Ground-state bootstrap of a soft mode with two components

On the whole of ℝ², with ħ = 1, H = ½(p_x² + p_y²) + V and
  V = 0.5(x² + y²) − 0.1(x² + y²)² + 0.25x²y² + 0.1(x² + y²)³ + 0.25(x³ − 3xy²).
Bound the ground energy E₀ on both sides.

Bounds, including derived ones, are rounded outwards (lower ones down, upper ones up). Widths, growth factors and percentages come from the printed numbers, and keep two significant digits.

Expanded, V = 0.1x⁶ + 0.3x⁴y² + 0.3x²y⁴ + 0.1y⁶ − 0.1x⁴ + 0.05x²y² − 0.1y⁴ + 0.25x³ − 0.75xy² + 0.5x² + 0.5y². The ground state is invariant under y → −y. The partial derivatives of V are
  V_x = 0.6x⁵ + 1.2x³y² + 0.6xy⁴ − 0.4x³ + 0.1xy² + 0.75x² − 0.75y² + x
  V_y = 0.6x⁴y + 1.2x²y³ + 0.6y⁵ + 0.1x²y − 0.4y³ − 1.5xy + y
Stationarity, ⟨[H, O]⟩ = 0, gives
  O = xp_x: ⟨p_x²⟩ = 0.6⟨x⁶⟩ + 1.2⟨x⁴y²⟩ + 0.6⟨x²y⁴⟩ − 0.4⟨x⁴⟩ + 0.1⟨x²y²⟩ + 0.75⟨x³⟩ − 0.75⟨xy²⟩ + ⟨x²⟩
  O = yp_y: ⟨p_y²⟩ = 0.6⟨x⁴y²⟩ + 1.2⟨x²y⁴⟩ + 0.6⟨y⁶⟩ + 0.1⟨x²y²⟩ − 0.4⟨y⁴⟩ − 1.5⟨xy²⟩ + ⟨y²⟩
  O = p_x: 0.6⟨x⁵⟩ + 1.2⟨x³y²⟩ + 0.6⟨xy⁴⟩ − 0.4⟨x³⟩ + 0.1⟨xy²⟩ + 0.75⟨x²⟩ − 0.75⟨y²⟩ + ⟨x⟩ = 0
So E₀ = ⟨ε⟩, with ε = 0.4x⁶ + 1.2x⁴y² + 1.2x²y⁴ + 0.4y⁶ − 0.3x⁴ + 0.15x²y² − 0.3y⁴ + 0.625x³ − 1.875xy² + x² + y².

Every state has ⟨O†O⟩ ≥ 0, and the ground state also has ⟨O†[H, O]⟩ ≥ 0, as O cannot lower its energy. For O = ∂_x + W, with a polynomial W, these are ⟨P⟩ ≥ 0 and ⟨N⟩ ≥ 0, where
  P = xV_x + W² − W_x, N = ½V_xx − 2WV_x + 0.5|∇W|², and likewise in the other variables.

From below:
  O = ∂_x + 1.1x + 0.2x² − 0.2y² + 0.1x³ + 0.2xy²: P₁ = 0.61x⁶ + 1.24x⁴y² + 0.64x²y⁴ + 0.04x⁵ + 0.04x³y² − 0.08xy⁴ − 0.14x⁴ + 0.46x²y² + 0.04y⁴ + 1.19x³ − 1.19xy² + 1.91x² − 0.2y² − 0.4x − 1.1
  O = ∂_y + 1.1y − 0.4xy + 0.2x²y + 0.1y³: P₂ = 0.64x⁴y² + 1.24x²y⁴ + 0.61y⁶ − 0.16x³y² − 0.08xy⁴ + 0.7x²y² − 0.18y⁴ − 2.38xy² − 0.2x² + 1.91y² + 0.4x − 1.1
  ε − 0.5P₁ − 0.5P₂ = 0.095x⁶ + 0.26x⁴y² + 0.26x²y⁴ + 0.095y⁶ − 0.02x⁵ + 0.06x³y² + 0.08xy⁴ − 0.23x⁴ − 0.43x²y² − 0.23y⁴ + 0.03x³ − 0.09xy² + 0.145x² + 0.145y² + 1.1
This equals 1.093 + Σ vᵀGv, where the positive pivots of G's Gaussian elimination show that it is a sum of squares:
  v = (xy², x³, x², x, 1), G = [0.0544, 0.06695, −0.01273, −0.090555, 0.00254; 0.06695, 0.095, −0.01, −0.121, −0.001669; −0.01273, −0.01, 0.012, 0.016669, −0.006859; −0.090555, −0.121, 0.016669, 0.158718, 0; 0.00254, −0.001669, −0.006859, 0, 0.007], pivots ≈ 0.054, 0.013, 0.0065, 7.3×10⁻⁴, 0.0022
  v = (y³, x²y, xy, y), G = [0.095, 0.1028, 0.04, −0.115; 0.1028, 0.1261, 0.04273, −0.1333; 0.04, 0.04273, 0.01771, −0.04754; −0.115, −0.1333, −0.04754, 0.145], pivots ≈ 0.095, 0.015, 8.5×10⁻⁴, 1.5×10⁻⁴
Hence E₀ ≥ 1.093.

From above:
  O = ∂_x + 2.3x + 0.1xy²: N₃ = −0.12x⁶y² − 0.24x⁴y⁴ − 0.12x²y⁶ − 2.76x⁶ − 5.44x⁴y² − 2.78x²y⁴ − 0.15x³y² + 0.15xy⁴ + 3.34x⁴ + 1.16x²y² + 0.305y⁴ − 3.45x³ + 3.45xy² − 5.2x² + 0.28y² + 0.75x + 3.145
  O = ∂_y + 2.4y − 0.1x²y: N₄ = 0.12x⁶y² + 0.24x⁴y⁴ + 0.12x²y⁶ − 2.86x⁴y² − 5.84x²y⁴ − 2.88y⁶ − 0.3x³y² + 0.305x⁴ + 1.54x²y² + 3.42y⁴ + 7.2xy² − 0.19x² − 5.4y² − 0.75x + 3.38
  −ε − 0.2N₃ − 0.2N₄ = 0.152x⁶ + 0.46x⁴y² + 0.524x²y⁴ + 0.176y⁶ + 0.09x³y² − 0.03xy⁴ − 0.429x⁴ − 0.69x²y² − 0.445y⁴ + 0.065x³ − 0.255xy² + 0.078x² + 0.024y² − 1.305
This equals −1.86 + Σ vᵀGv:
  v = (xy², x³, y², x², x, 1), G = [0.524, 0.23, −0.015, 0.057, −0.468, −0.152; 0.23, 0.152, −0.012, 0, −0.304, −0.0131; −0.015, −0.012, 0.143, 0.123, 0.0245, −0.239; 0.057, 0, 0.123, 0.179, 0.0456, −0.288; −0.468, −0.304, 0.0245, 0.0456, 0.654, 0; −0.152, −0.0131, −0.239, −0.288, 0, 0.555], pivots ≈ 0.52, 0.051, 0.14, 0.056, 0.0049, 0.023
  v = (y³, y), G = [0.176, −0.294; −0.294, 0.502], pivots ≈ 0.18, 0.011
Hence E₀ ≤ 1.86.

Give weight 1 to x and y and weight 3 to each momentum. Both conditions, for all O up to a total weight, and stationarity, for products of two such O, form a semidefinite program in the moments. Its least and greatest ⟨H⟩ bound E₀, and its duals are checked exactly. The width between the bounds is relative to the zero-point energy, E₀ − min V ≈ 1.17.

constraints | free moments | lower | upper | width | seconds
⟨V⟩ with position moments only | 15 | −0.0001 | none | — | 0.03
weight 3, without ⟨O†[H, O]⟩ ≥ 0 | 14 | 1.110 | none | — | 0.04
weight 3 (12 operators) | 19 | 1.110 | 1.529 | 0.36 | 0.07
weight 4 (21 operators) | 34 | 1.151 | 1.193 | 0.036 | 0.2
weight 5 (33 operators) | 52 | 1.16634 | 1.1689 | 0.0022 | 0.4
weight 6 (51 operators) | 70 | 1.166909 | 1.167016 | 9.1×10⁻⁵ | 1
weight 7 (75 operators) | 97 | 1.16693306 | 1.16693325 | 1.6×10⁻⁷ | 3

Trial states give E₀ ≤ 1.183 (Hartree product) and E₀ ≤ 1.16693311 (44 oscillator states a variable). The bootstrap's upper bound passes the first at weight 5.

With constraints left out at weight 5, each bound's distance from the opposite end of the best interval, [1.16693306, 1.16693311], grows by the factor in brackets:

restriction | lower | upper
momenta appear in no product | 1.1615 (×9.2) | 1.459 (×150)
no O above weight 3 mixes variables | 1.153 (×23) | 1.276 (×55)
⟨O†O⟩ only without momenta | 0.788 (×640) | 1.318 (×77)
⟨O†O⟩ only to weight 4 | 1.153 (×23) | 1.190 (×12)
no O of weight 5 acts on y | 1.1575 (×16) | 1.183 (×8.2)

The same constraints bound other means. The further columns are uncertified.

mean of | certified at weight 5 | a loose optimum at weight 3, without ⟨O†[H, O]⟩ ≥ 0 | Hartree product state
x | [−0.0058, −0.0023] | −0.0094 | 0.013
x² | [0.3589, 0.3616] | 0.38 | 0.35
y² | [0.3580, 0.3605] | 0.38 | 0.35
x²y² | [0.1159, 0.1174] | 0.14 | 0.12
x⁴ | [0.3584, 0.3630] | 0.44 | 0.34
p_x² | [0.7181, 0.7209] | 0.68 | 0.73

The variance of x is at least 0.358, so the dipole sum rule makes its polarizability at least 4 × 0.358² ≥ 0.512. A Gaussian with variances 0.33 and 0.33 gives E₀ ≤ 1.2002, above the best upper bound by 2.8% of the zero-point energy. The harmonic approximation min V + ½Σω, with min V ≈ 0 and ω ≈ 1, 1, gives 1, which is provably too low.